Is the CCSD density matrix that of any state? Cyclic B₃H₃ with B2–H2 and B3–H3 at 2.4 Å, (4e, 7o)

The model geometry is planar C2v, with these bond lengths in Å: B1–B2, B1–B3 1.54; B2–B3 1.92; B1–H1 1.20; B2–H2, B3–H3 1.19. Angle: H2–B2–B1 169°. From there B2–H2 and B3–H3 are set to 2.4 Å, the pieces moving rigidly. H is the Coulomb Hamiltonian of 4 electrons in the 7 natural orbitals of a ¹A₁ CASSCF/cc-pVDZ solution, with 7 inner orbitals (4 a₁, 1 b₁, 2 b₂) kept full. This finite model is defined by its integrals in double precision, and its lower bounds say nothing about the continuum.

Orbitals (C2v labels; main atomic weights; outer means beyond the valence shells):
1 (a₁): σ(B2–H2, B3–H3); H2/H3 1s 42%, B2/B3 2p 39%
2 (b₂): σ(B2–H2, B3–H3); H2/H3 1s 57%, B2/B3 2p 33%
3 (a₁): σ*(B2–H2, B3–H3); H2/H3 1s 58%, B2/B3 2p 23%
4 (b₂): σ*(B2–H2, B3–H3); H2/H3 1s 43%, B2/B3 2p 39%
5 (a₁): σ(B2–B3); B2/B3 2p 66%, non-valence 26%
6 (a₂): partly outer
7 (b₁): outer

The determinant Φ with occupations |2200000⟩ lies at −75.2838 hartree. E is H's lowest singlet eigenvalue, in millihartree (mEh) from there, and −E will be called the correlation energy. Which positivity conditions do the CCSD moments break, and does that take the CCSD energy below E?

Energy bounds are rounded outwards (lower ones down, upper ones up), and the Hartree–Fock, MP2, CCSD and CCSD(T) energies towards E. The bounds' gaps, and the percentages that follow, come from the printed numbers.

⟨H⟩ is linear in the one- and two-electron density matrices (the moments), so its minimum under conditions that every state obeys is a lower bound, here certified in interval arithmetic. The minimizing moments are called the optimum. With annihilators a, occupations n = a†a and their total N, ⟨B†B⟩ ≥ 0 for any linear combination B of monomials aa (D), a†a† (Q) or a†a (G). For aaa (T1) or a†aa (T2), the three-electron terms cancel in ⟨B†B + BB†⟩ ≥ 0. The moments are spin-invariant, and obey the sum rules ⟨X(N − 4)⟩ = ⟨XS_z⟩ = 0 for X = 1 or a†a.

Full CI (59 ¹A₁ functions) gives a state Ψ with the leading weights |2200000⟩ 0.709, |1111000⟩ 0.129, |2020000⟩ 0.066, |0202000⟩ 0.025, |0220000⟩ 0.024, |2002000⟩ 0.022. Ψ proves E ≤ −144.059 and is numerically exact, so a lower bound's gap to that is its own slack. MP2, CCSD (iterated from the CISD amplitudes) and CCSD(T) are floating-point values for the same H, on the restricted Hartree–Fock solution that Φ relaxes to. Its HOMO–LUMO gap is 0.35 hartree. In mEh from Φ, it lies at −0.093, MP2 at −71.087, CCSD at −143.598 and CCSD(T) at −144.285.

The CCSD moments are symmetrized matrix elements between its left (Λ) and right states. They obey the sum rules and give its energy, but since the two states differ, squares need not be positive. Like the optima, they are uncertified. In this selection, n with no arrow counts both spins, and S is an orbital's spin.
rounded mean of | Ψ | CCSD | DQG+T1+T2 | DQG
n₁ | 1.725 | 1.728 | 1.725 | 1.729
n₂ | 1.647 | 1.634 | 1.647 | 1.636
n₃ | 0.355 | 0.367 | 0.355 | 0.362
n₄ | 0.269 | 0.268 | 0.269 | 0.267
n₅ | 0.002 | 0.001 | 0.002 | 0.004
n₆, n₇ | 0.001 | 0.001 | 0.001 | 0.001
a†₃↑a†₃↓a₂↓a₂↑ | −0.240 | −0.268 | −0.240 | −0.276
a†₄↑a†₄↓a₁↓a₁↑ | −0.170 | −0.195 | −0.170 | −0.205
a†₃↑a†₃↓a₁↓a₁↑ | −0.153 | −0.124 | −0.153 | −0.142
S₁·S₂ | −0.095 | −0.109 | −0.095 | −0.078
S₃·S₄ | −0.095 | −0.108 | −0.094 | −0.077

An eigenvalue is the least value of a condition's mean square over B with coefficients of norm 1. For the CCSD moments:
condition | eigenvalue | its operator B
D | −0.0059 | 0.86 a₄↓a₄↑ − 0.48 a₃↓a₃↑ + 0.14 a₁↓a₁↑ + …
Q | −0.0056 | 0.84 a†₁↑a†₁↓ − 0.53 a†₂↑a†₂↓ + 0.13 a†₄↑a†₄↓ + …
G | −0.0055 | 0.63 a†₁↑a₄↑ + 0.63 a†₁↓a₄↓ − 0.30 a†₂↑a₃↑ − 0.30 a†₂↓a₃↓ + 0.11 a†₄↑a₁↑ + …
T1 | −0.0057 | 0.85 a₅↑a₁↓a₁↑ − 0.50 a₅↑a₂↓a₂↑ + 0.14 a₅↑a₄↓a₄↑ + …
T2 | −0.015 | 0.39 n₃↓a₂↑ + 0.36 n₄↑a₂↑ + 0.36 n₃↑a₂↑ − 0.35 a†₂↓a₃↓a₃↑ + 0.32 n₄↓a₂↑ + …

CCSD violates D, for example on orbitals 1 [σ(B2–H2, B3–H3)] and 3, 4 [σ*(B2–H2, B3–H3)]. Take B₁ = a₁↓a₁↑, B₂ = a₃↓a₃↑ and B₃ = a₄↓a₄↑.
rounded mean of | Ψ | CCSD
B₁†B₁ = n₁↑n₁↓ | 0.798 | 0.788
B₂†B₂ = n₃↑n₃↓ | 0.113 | 0.108
B₃†B₃ = n₄↑n₄↓ | 0.070 | 0.058
B₁†B₂ = a†₁↑a†₁↓a₃↓a₃↑ | −0.153 | −0.124
B₁†B₃ = a†₁↑a†₁↓a₄↓a₄↑ | −0.170 | −0.195
B₂†B₃ = a†₃↑a†₃↓a₄↓a₄↑ | 0.063 | 0.070
For B = B₁ − 2B₂ + 5B₃, the last column gives ⟨B†B⟩ = 0.788 + 4×0.108 + 25×0.058 + 4×0.124 − 10×0.195 − 20×0.070 = −0.184, against 0.652 in Ψ.

CCSD violates Q, for example on orbitals 1, 2 [σ(B2–H2, B3–H3)] and 4 [σ*(B2–H2, B3–H3)]. Take B₁ = a†₄↑a†₄↓, B₂ = a†₂↑a†₂↓ and B₃ = a†₁↑a†₁↓.
rounded mean of | Ψ | CCSD
B₁†B₁ = (1−n₄↑)(1−n₄↓) = 1 − n₄↑ − n₄↓ + n₄↑n₄↓ | 0.801 | 0.791
B₂†B₂ = (1−n₂↑)(1−n₂↓) = 1 − n₂↑ − n₂↓ + n₂↑n₂↓ | 0.112 | 0.108
B₃†B₃ = (1−n₁↑)(1−n₁↓) = 1 − n₁↑ − n₁↓ + n₁↑n₁↓ | 0.072 | 0.060
B₁†B₂ = a₄↓a₄↑a†₂↑a†₂↓ = a†₂↑a†₂↓a₄↓a₄↑ | −0.149 | −0.121
B₁†B₃ = a₄↓a₄↑a†₁↑a†₁↓ = a†₁↑a†₁↓a₄↓a₄↑ | −0.170 | −0.195
B₂†B₃ = a₂↓a₂↑a†₁↑a†₁↓ = a†₁↑a†₁↓a₂↓a₂↑ | 0.063 | 0.071
For B = B₁ − 2B₂ + 5B₃, the last column gives ⟨B†B⟩ = 0.791 + 4×0.108 + 25×0.060 + 4×0.121 − 10×0.195 − 20×0.071 = −0.163, against 0.685 in Ψ.

CCSD violates G, for example on orbitals 1, 2 [σ(B2–H2, B3–H3)] and 3, 4 [σ*(B2–H2, B3–H3)]. Take B₁ = a†₄↑a₂↓, B₂ = a†₃↑a₁↓ and B₃ = a†₂↑a₄↓.
rounded mean of | Ψ | CCSD
B₁†B₁ = n₂↓(1−n₄↑) = n₂↓ − n₂↓n₄↑ | 0.7616 | 0.7305
B₂†B₂ = n₁↓(1−n₃↑) = n₁↓ − n₁↓n₃↑ | 0.7594 | 0.7288
B₃†B₃ = (1−n₂↑)n₄↓ = n₄↓ − n₂↑n₄↓ | 0.0727 | 0.0474
B₁†B₂ = a†₂↓a₄↑a†₃↑a₁↓ = −a†₂↓a†₃↑a₄↑a₁↓ | 0.0504 | 0.0470
B₁†B₃ = a†₂↓a₄↑a†₂↑a₄↓ = −a†₂↑a†₂↓a₄↓a₄↑ | 0.1493 | 0.1214
B₂†B₃ = a†₁↓a₃↑a†₂↑a₄↓ = a†₁↓a†₂↑a₄↓a₃↑ | 0.1640 | 0.1550
For B = B₁ + B₂ − 6B₃, the last column gives ⟨B†B⟩ = 0.7305 + 0.7288 + 36×0.0474 + 2×0.0470 − 12×0.1214 − 12×0.1550 = −0.0571, against 0.4794 in Ψ.

CCSD violates T1, for example on orbitals 1, 2 [σ(B2–H2, B3–H3)], 4 [σ*(B2–H2, B3–H3)] and 5 [σ(B2–B3)]. Take B₁ = a₅↑a₄↓a₄↑, B₂ = a₅↑a₂↓a₂↑ and B₃ = a₅↑a₁↓a₁↑ (braces are anticommutators).
rounded mean of | Ψ | CCSD
{B₁†, B₁} = n₄↑n₄↓n₅↑ + (1−n₄↑)(1−n₄↓)(1−n₅↑) = 1 − n₄↑ − n₄↓ − n₅↑ + n₄↑n₄↓ + n₄↑n₅↑ + n₄↓n₅↑ | 0.800 | 0.790
{B₂†, B₂} = n₂↑n₂↓n₅↑ + (1−n₂↑)(1−n₂↓)(1−n₅↑) | 0.112 | 0.108
{B₃†, B₃} = n₁↑n₁↓n₅↑ + (1−n₁↑)(1−n₁↓)(1−n₅↑) | 0.072 | 0.060
{B₁†, B₂} = [n₅↑ + (1−n₅↑)]a†₄↑a†₄↓a₂↓a₂↑ = a†₄↑a†₄↓a₂↓a₂↑ | −0.149 | −0.121
{B₁†, B₃} = [n₅↑ + (1−n₅↑)]a†₄↑a†₄↓a₁↓a₁↑ = a†₄↑a†₄↓a₁↓a₁↑ | −0.170 | −0.195
{B₂†, B₃} = [n₅↑ + (1−n₅↑)]a†₂↑a†₂↓a₁↓a₁↑ = a†₂↑a†₂↓a₁↓a₁↑ | 0.063 | 0.071
For B = B₁ − 2B₂ + 5B₃, the last column gives ⟨B†B + BB†⟩ = 0.790 + 4×0.108 + 25×0.060 + 4×0.121 − 10×0.195 − 20×0.071 = −0.164, against 0.684 in Ψ.

CCSD violates T2, for example on orbitals 1 [σ(B2–H2, B3–H3)], 3, 4 [σ*(B2–H2, B3–H3)] and 7 [outer]. Take B₁ = a†₇↓a₁↓a₁↑, B₂ = a†₇↓a₃↓a₃↑ and B₃ = a†₇↓a₄↓a₄↑.
rounded mean of | Ψ | CCSD
{B₁†, B₁} = n₁↑n₁↓(1−n₇↓) + (1−n₁↑)(1−n₁↓)n₇↓ = n₇↓ + n₁↑n₁↓ − n₁↑n₇↓ − n₁↓n₇↓ | 0.798 | 0.789
{B₂†, B₂} = n₃↑n₃↓(1−n₇↓) + (1−n₃↑)(1−n₃↓)n₇↓ | 0.113 | 0.109
{B₃†, B₃} = n₄↑n₄↓(1−n₇↓) + (1−n₄↑)(1−n₄↓)n₇↓ | 0.070 | 0.059
{B₁†, B₂} = [(1−n₇↓) + n₇↓]a†₁↑a†₁↓a₃↓a₃↑ = a†₁↑a†₁↓a₃↓a₃↑ | −0.153 | −0.124
{B₁†, B₃} = [(1−n₇↓) + n₇↓]a†₁↑a†₁↓a₄↓a₄↑ = a†₁↑a†₁↓a₄↓a₄↑ | −0.170 | −0.195
{B₂†, B₃} = [(1−n₇↓) + n₇↓]a†₃↑a†₃↓a₄↓a₄↑ = a†₃↑a†₃↓a₄↓a₄↑ | 0.063 | 0.070
For B = B₁ − 2B₂ + 5B₃, the last column gives ⟨B†B + BB†⟩ = 0.789 + 4×0.109 + 25×0.059 + 4×0.124 − 10×0.195 − 20×0.070 = −0.154, against 0.652 in Ψ.

The lower bounds L are:
conditions | L | gap over −E | seconds
DQ | −329.195 | 129% | 0.03
DQG | −145.534 | 1.0% | 0.05
DQG+T1 | −144.530 | 0.33% | 0.1
DQG+T1+T2 | −144.069 | 0.0069% | 0.5
Each comes with an identity ⟨H⟩ − L = a sum of squares, which holds for any moments that obey the sum rules. Split by condition, the certificates found give, in mEh:
certificate | moments | D | Q | G | T1 | T2 | rounding | ⟨H⟩ − L
DQ | Ψ | 159.438 | 25.697 | – | – | – | 0.001 | 185.136
DQ | CCSD | 158.826 | 26.771 | – | – | – | 0.000 | 185.597
DQG | Ψ | 0.264 | 0.040 | 1.170 | – | – | 0.001 | 1.475
DQG | CCSD | 0.343 | 0.028 | 1.564 | – | – | 0.001 | 1.936
DQG+T1 | Ψ | 0.089 | 0.000 | 0.266 | 0.114 | – | 0.002 | 0.471
DQG+T1 | CCSD | 0.155 | 0.000 | 0.544 | 0.232 | – | 0.001 | 0.932
DQG+T1+T2 | Ψ | 0.001 | 0.000 | 0.000 | 0.001 | 0.007 | 0.001 | 0.010
DQG+T1+T2 | CCSD | 0.012 | 0.000 | 0.001 | 0.011 | 0.447 | 0.000 | 0.471

CCSD is at least 0.461 mEh above E (about 0.32% of −E), although no state has its moments. Only DQG+T1+T2 shows that CCSD(T) is below E, and puts it at least 0.216 mEh below (about 0.15% of −E). MP2 is at least 72.972 mEh above E (about 51% of −E).